Four quantum particles joined as a tree with three leaves: bounds from springs

Four distinguishable particles of mass 1, except that number 4 has mass 2, move in the three-dimensional continuum at zero total momentum. They are bonded along 14, 24, 34, and H = Σpᵢ²/2mᵢ + Σ_bonds v(r), with ħ = 1. Bound the ground-state energy E for v = ln r and v = r^(3/2).

Bounds are rounded outwards (lower ones down, upper ones up), and the constants in their formulas in the safe direction. Percentages come from the printed numbers.

If the kinetic energy is at least Σap², with each p conjugate to its bond, then E is at least the sum of the lowest levels e(a) of ap² + v. The naive split divides each particle's 1/2m equally among its bonds. Any springs kr²/2 on the bonds give a split that wastes nothing: if their ground state has ⟨r²⟩ = (3/2)D on a bond, then a = kD²/2 and p = Σₗ⟨rₗ·r⟩pₗ/⟨r²⟩ (optimized Hall–Post). In the tables D, a and e are rounded down in turn, and sums count each bond of a row. For k = 1 the normal modes' z = ω² solve (z − 1)²(2z − 5) = 0, and are 1, 1, 2.50, so Σω = ΣD ≈ 3.581.
bonds | naive a | D | a
14, 24, 34 | 1/2 + 1/12 = 7/12 | 1.1937129 | 0.7124752

For v = ln r, scaling gives e(a) ≥ 1.04433 + (ln a)/2. The best springs obey k ∝ 1/D, solved by iteration (0.03 s) and rounded.
bond | naive e | e at k = 1 | tuned k | D | a | e
14 (×3) | 0.7748 | 0.874824 | 1 | 1.193712 | 0.712474 | 0.874824
Summing over bonds gives E ≥ 2.3244 (naive), 2.624472 (k = 1) and 2.624472 (tuned k). Parabolas α + 0.312 kr²/2 that touch v lie above it, so envelope theory gives Σα + (3/2)Σω ≤ 0.2472 + 5.3718 × √0.312, and E ≤ 3.2478. A Gaussian with variances sD has ⟨H⟩ ≤ 1.3430/s + 1.5 ln s + 1.3601, so E ≤ 2.6943 at s = 0.895. Write it as exp(−ρ²/4s). Any function of this hyperradius ρ sees at most −0.59689∇² + 3 ln ρ − 1.7629 in 9 dimensions, the operator that reproduces those terms, so E ≤ 2.6676. On a tree, a product of two-body ground states has no cross terms, so E ≤ 3 e(3/4) ≤ 2.7015, as e(1) ≤ 1.04434. A sum of 50 Gaussians reaches 2.6278 (4.8 s).
Thus 2.624472 ≤ E ≤ 2.6278. Relative to ⟨T⟩ = 1.5, the three splits fall short by 20%, 0.22% and 0.22%, and the envelope misses by 41%. As all bonds are alike, tuning the springs gains nothing.

For v = r^(3/2), scaling gives e(a) ≥ 2.70809 a^(3/7). The best springs obey k ∝ 1/D^(1/4), solved by iteration (0.03 s) and rounded.
bond | naive e | e at k = 1 | tuned k | D | a | e
14 (×3) | 2.1495 | 2.3418788 | 1 | 1.1937129 | 0.7124752 | 2.3418788
Summing over bonds gives E ≥ 6.4485 (naive), 7.0256364 (k = 1) and 7.0256364 (tuned k). Parabolas α + 1.35 kr²/2 that touch v lie above it, so envelope theory gives Σα + (3/2)Σω ≤ 1.0289 + 5.3718 × √1.35, and E ≤ 7.2704. A Gaussian with variances sD has ⟨H⟩ ≤ 1.34293/s + 7.36640 s^(3/4), so E ≤ 7.03134 at s = 0.446. Functions of its hyperradius see at most −0.596858∇² + 1.44691 ρ^(3/2) in 9 dimensions, so E ≤ 7.02892. On a tree, a product of two-body ground states has no cross terms, so E ≤ 3 e(3/4) ≤ 7.18193, as e(1) ≤ 2.7081. A sum of 50 Gaussians reaches 7.02587 (6.8 s).
Thus 7.0256364 ≤ E ≤ 7.02587. Relative to the best upper bound, the three splits fall short by 8.2%, 0.0033% and 0.0033%, and the envelope misses by 3.5%. As all bonds are alike, tuning the springs gains nothing.